Two-electron density-matrix bounds for triplet ScB, (6e, 10o)

The bond length is set to 2.14 Å. H is the Coulomb Hamiltonian of 6 electrons in the 10 natural orbitals of a ³A₂ CASSCF/cc-pVDZ solution, with 10 inner orbitals (6 a₁, 2 b₁, 2 b₂) kept full. This finite model is defined by its integrals in double precision, and its lower bounds say nothing about the continuum.

Orbitals (C2v labels; main atomic weights; outer means beyond the valence shells):
1 (a₁): σ; B 2s 80%, Sc 3d 8%
2 (a₁): σ; Sc 4s 44%, B 2p 36%
3 (b₁), 4 (b₂): π; B 2p 50%, Sc 3d 46%
5 (a₁): σ*; B 2p 42%, Sc 4s 35%, non-valence 13%
6 (b₁), 7 (b₂): π*; Sc 3d 49%, B 2p 48%
8 (a₁): σ*; Sc 3d 57%, B 2p 16%, non-valence 20%
9 (a₁): outer σ
10 (a₂): outer B dδ

The determinant Φ with occupations |2211000000⟩ and unpaired spins up lies at −784.2182 hartree. E is H's lowest triplet eigenvalue, in millihartree (mEh) from there, and −E will be called the correlation energy. How closely does each positivity condition bound E, and what does it forbid?

Energy bounds are rounded outwards (lower ones down, upper ones up). The gaps and percentages that follow come from the printed numbers, and are rounded down where marked ≥.

⟨H⟩ is linear in the one- and two-electron density matrices (the moments), so its minimum under conditions that every state obeys is a lower bound, here certified in interval arithmetic. The minimizing moments are called the optimum. With annihilators a, occupations n = a†a and their total N, ⟨B†B⟩ ≥ 0 for any linear combination B of monomials aa (D), a†a† (Q) or a†a (G). For aaa (T1) or a†aa (T2), the three-electron terms cancel in ⟨B†B + BB†⟩ ≥ 0. With S_z = S = 1, the sum rules are ⟨X(N↑ − 4)⟩ = ⟨X(N↓ − 2)⟩ = ⟨XS₊⟩ = 0 for X = 1 or a†a. They fix 6 ↑↑, 8 ↑↓ and 1 ↓↓ electron pairs, and 15, 48 and 28 hole pairs. The 1,968 distinct moments fill blocks of these sizes.
operators | A₁ | A₂ | B₁ | B₂
D, Q, ΔS_z = 0 | 34 | 18 | 24 | 24
D, Q, ΔS_z = ±1 | 12 | 9 | 12 | 12
G, ΔS_z = 0 | 68 | 36 | 48 | 48
G, ΔS_z = ±1 | 34 | 18 | 24 | 24
T1, ΔS_z = ±1/2 | 117 | 105 | 114 | 114
T1, ΔS_z = ±3/2 | 24 | 32 | 32 | 32
T2, ΔS_z = ±1/2 | 401 | 325 | 362 | 362
T2, ΔS_z = ±3/2 | 117 | 105 | 114 | 114

H couples Φ by V = 93 mEh to a function with occupations |2011200000⟩ that lies Δ = 117 above it, so those two alone reach about Δ/2 − √(V² + Δ²/4) = −51. Full CI (1,746 ³A₂ functions) gives a state Ψ with the leading weights |2211000000⟩ 0.607, |2011200000⟩ 0.164, |2111100000⟩ 0.123, |2200011000⟩ 0.020, |2000211000⟩ 0.0063, |2101010100⟩ 0.0044 and occupations 1.931, 1.468, 0.953, 0.953, 0.517, 0.065, 0.065, 0.034, 0.009, 0.006. Another triplet lies only about 23 mEh higher, so an optimum may resemble a mixture of states more than Ψ. Ψ proves E ≤ −138.48 and is numerically exact, so a lower bound's gap to that is its own slack. Among cheaper upper bounds, CISD (162 functions) gives −114, CISDT (654 functions) gives −126.6 and CISDTQ (1,350 functions) gives −137.83, with excitations counted by orbital occupations.

In the ladder, Pauli caps each spin orbital at one electron. An eigenvalue is the least value of a condition's mean square over B with coefficients of norm 1, and the last column has those below −10⁻⁵ of the next two conditions, at each optimum.
conditions | E ≥ | gap | gap over −E | seconds | eigenvalues
D | −1311 | 1172.52 | 847% | 1.9 | Q −1.8, G −3.7
D+Pauli | −1147 | 1008.52 | 728% | 2.0 | Q −0.92, G −2.9
DQ | −840 | 701.52 | 507% | 2.2 | G −1.5, T1 −0.45
DG | −167.3 | 28.82 | 21% | 3.0 | Q −0.044, T1 −0.053
DQG | −163.4 | 24.92 | 18% | 3.1 | T1 −0.030, T2 −0.038
DQG+T1 | −157.36 | 18.88 | 14% | 5.5 | T2 −0.018
DQG+T2 | −141.05 | 2.57 | 1.9% | 44 | T1 −0.0012
DQG+T1+T2 | −141.02 | 2.54 | 1.8% | 48 | –

D alone lets orbital 1 [σ] hold 2.02 electrons, and Pauli closes 14% of the D gap.

The D+Pauli optimum violates Q, for example on orbitals 1, 2 [σ] and 5 [σ*]. Take B₁ = a†₁↑a†₂↑ and B₂ = a†₂↑a†₅↑.
rounded mean of | Ψ | D+Pauli
B₁†B₁ = (1−n₁↑)(1−n₂↑) = 1 − n₁↑ − n₂↑ + n₁↑n₂↑ | 0.005 | 0.100
B₂†B₂ = (1−n₂↑)(1−n₅↑) = 1 − n₂↑ − n₅↑ + n₂↑n₅↑ | 0.021 | −0.045
B₁†B₂ = (1 − n₂↑)a†₅↑a₁↑ | −0.001 | −0.896
The last column's −0.045 for B₂ is already impossible, and the cross term makes it worse. For B = B₁ + B₂, ⟨B†B⟩ = 0.100 − 0.045 − 2×0.896 = −1.737, against 0.024 in Ψ. In all, Q closes 30% of the D+Pauli gap. Imposing this 2×2 block alone gives E ≥ −1118, or 9.4% of the gain from Q. All of Q on these 3 orbitals gives E ≥ −998, or 49% of that gain.

The DQ optimum violates G, for example on orbitals 3, 4 [π] and 6, 7 [π*]. Take B₁ = a†₃↑a₄↑ and B₂ = a†₇↑a₆↑.
rounded mean of | Ψ | DQ
B₁†B₁ = (1−n₃↑)n₄↑ = n₄↑ − n₃↑n₄↑ | 0.053 | 0.183
B₂†B₂ = n₆↑(1−n₇↑) = n₆↑ − n₆↑n₇↑ | 0.027 | 0.163
B₁†B₂ = a†₄↑a₃↑a†₇↑a₆↑ = a†₄↑a†₇↑a₆↑a₃↑ | 0.000 | 0.629
In the last column the cross term's size exceeds the Cauchy–Schwarz limit √(0.183×0.163) = 0.173. For B = B₁ − B₂, ⟨B†B⟩ = 0.183 + 0.163 − 2×0.629 = −0.912, against 0.080 in Ψ. In all, G closes 96% of the DQ gap. Imposing this 2×2 block alone gains next to nothing. All of G on these 4 orbitals gives E ≥ −789, or 7.5% of the gain from G.

The DG optimum violates Q, for example on orbitals 1 [σ] and 5 [σ*]. Take B₁ = a†₁↑a†₁↓ and B₂ = a†₁↓a†₅↑.
rounded mean of | Ψ | DG
B₁†B₁ = (1−n₁↑)(1−n₁↓) = 1 − n₁↑ − n₁↓ + n₁↑n₁↓ | 0.016 | 0.039
B₂†B₂ = (1−n₁↓)(1−n₅↑) = 1 − n₁↓ − n₅↑ + n₁↓n₅↑ | 0.032 | 0.003
B₁†B₂ = (1 − n₁↓)a†₅↑a₁↑ | 0.002 | 0.018
In the last column the cross term's size exceeds the Cauchy–Schwarz limit √(0.039×0.003) = 0.011. For B = B₁ − 2B₂, ⟨B†B⟩ = 0.039 + 4×0.003 − 4×0.018 = −0.021, against 0.136 in Ψ. In all, Q closes 14% of the DG gap. Imposing this 2×2 block alone gains next to nothing. All of Q on these 2 orbitals gains next to nothing.

The DQG optimum violates T1, for example on orbitals 2 [σ] and 5 [σ*]. For B = a₅↑a₂↓a₂↑ (braces are anticommutators), {B†, B} = n₂↑n₂↓n₅↑ + (1−n₂↑)(1−n₂↓)(1−n₅↑) = 1 − n₂↑ − n₂↓ − n₅↑ + n₂↑n₂↓ + n₂↑n₅↑ + n₂↓n₅↑ has the mean 0.008 in Ψ, but −0.012 in that optimum. In all, T1 closes 24% of the DQG gap. Imposing this inequality alone gains next to nothing. All of T1 on these 2 orbitals gains next to nothing.

The DQG optimum violates T2, for example on orbitals 2 [σ], 4 [π] and 7 [π*]. For B = a†₂↓a₇↑a₄↑, {B†, B} = (1−n₂↓)n₄↑n₇↑ + n₂↓(1−n₄↑)(1−n₇↑) = n₂↓ − n₂↓n₄↑ − n₂↓n₇↑ + n₄↑n₇↑ has the mean 0.006 in Ψ, but −0.015 in that optimum. In all, T2 closes 90% of the DQG gap. Imposing this inequality alone gains next to nothing. All of T2 on these 3 orbitals gains next to nothing.

The DQG+T1 optimum violates T2, for example on orbitals 3, 4 [π] and 6, 7 [π*]. Take B₁ = a†₇↓a₄↑a₃↑ and B₂ = a†₇↓a₇↑a₆↑.
rounded mean of | Ψ | DQG+T1
{B₁†, B₁} = n₃↑n₄↑(1−n₇↓) + (1−n₃↑)(1−n₄↑)n₇↓ = n₇↓ + n₃↑n₄↑ − n₃↑n₇↓ − n₄↑n₇↓ | 0.858 | 0.815
{B₂†, B₂} = n₆↑n₇↑(1−n₇↓) + (1−n₆↑)(1−n₇↑)n₇↓ | 0.033 | 0.025
{B₁†, B₂} = [(1−n₇↓) + n₇↓]a†₃↑a†₄↑a₇↑a₆↑ = a†₃↑a†₄↑a₇↑a₆↑ | −0.156 | −0.152
In the last column the cross term's size exceeds the Cauchy–Schwarz limit √(0.815×0.025) = 0.143. For B = B₁ + 5B₂, ⟨B†B + BB†⟩ = 0.815 + 25×0.025 − 10×0.152 = −0.080, against 0.123 in Ψ. In all, T2 closes 87% of the DQG+T1 gap. Imposing this 2×2 block alone gives E ≥ −157.33, or 0.2% of the gain from T2. All of T2 on these 4 orbitals gives E ≥ −157.14, or 1.3% of that gain.

The optima's moments, here and above, are uncertified. In this selection, n with no arrow counts both spins, and S is an orbital's spin.
rounded mean of | Ψ | DQG+T1+T2 | DQG+T1 | DQG | DQ
n₁ | 1.931 | 1.920 | 1.902 | 1.885 | 1.143
n₂ | 1.468 | 1.450 | 1.362 | 1.364 | 0.849
n₃, n₄ | 0.953 | 0.958 | 0.994 | 1.007 | 0.896
n₅ | 0.517 | 0.514 | 0.512 | 0.490 | 0.735
n₆, n₇ | 0.065 | 0.073 | 0.085 | 0.090 | 0.532
n₈ | 0.034 | 0.037 | 0.042 | 0.043 | 0.342
n₉ | 0.009 | 0.010 | 0.015 | 0.014 | 0.071
n₁₀ | 0.006 | 0.006 | 0.010 | 0.010 | 0.006
a†₅↑a†₅↓a₂↓a₂↑ | −0.338 | −0.327 | −0.288 | −0.282 | −0.075
a†₆↑a†₆↓a₁↓a₁↑ | −0.042 | −0.044 | −0.061 | −0.068 | 0.149
a†₉↑a†₉↓a₁↓a₁↑ | −0.036 | −0.036 | −0.048 | −0.047 | 0.001
S₃·S₄ | 0.229 | 0.220 | 0.185 | 0.178 | 0.190
S₂·S₃ | −0.039 | −0.037 | −0.031 | −0.040 | −0.067

So −141.02 ≤ E ≤ −138.48. CISD provably holds at least 114/163.4 ≥ 69.7% of the correlation energy by DQG, and 114/141.02 ≥ 80.8% by DQG+T1+T2.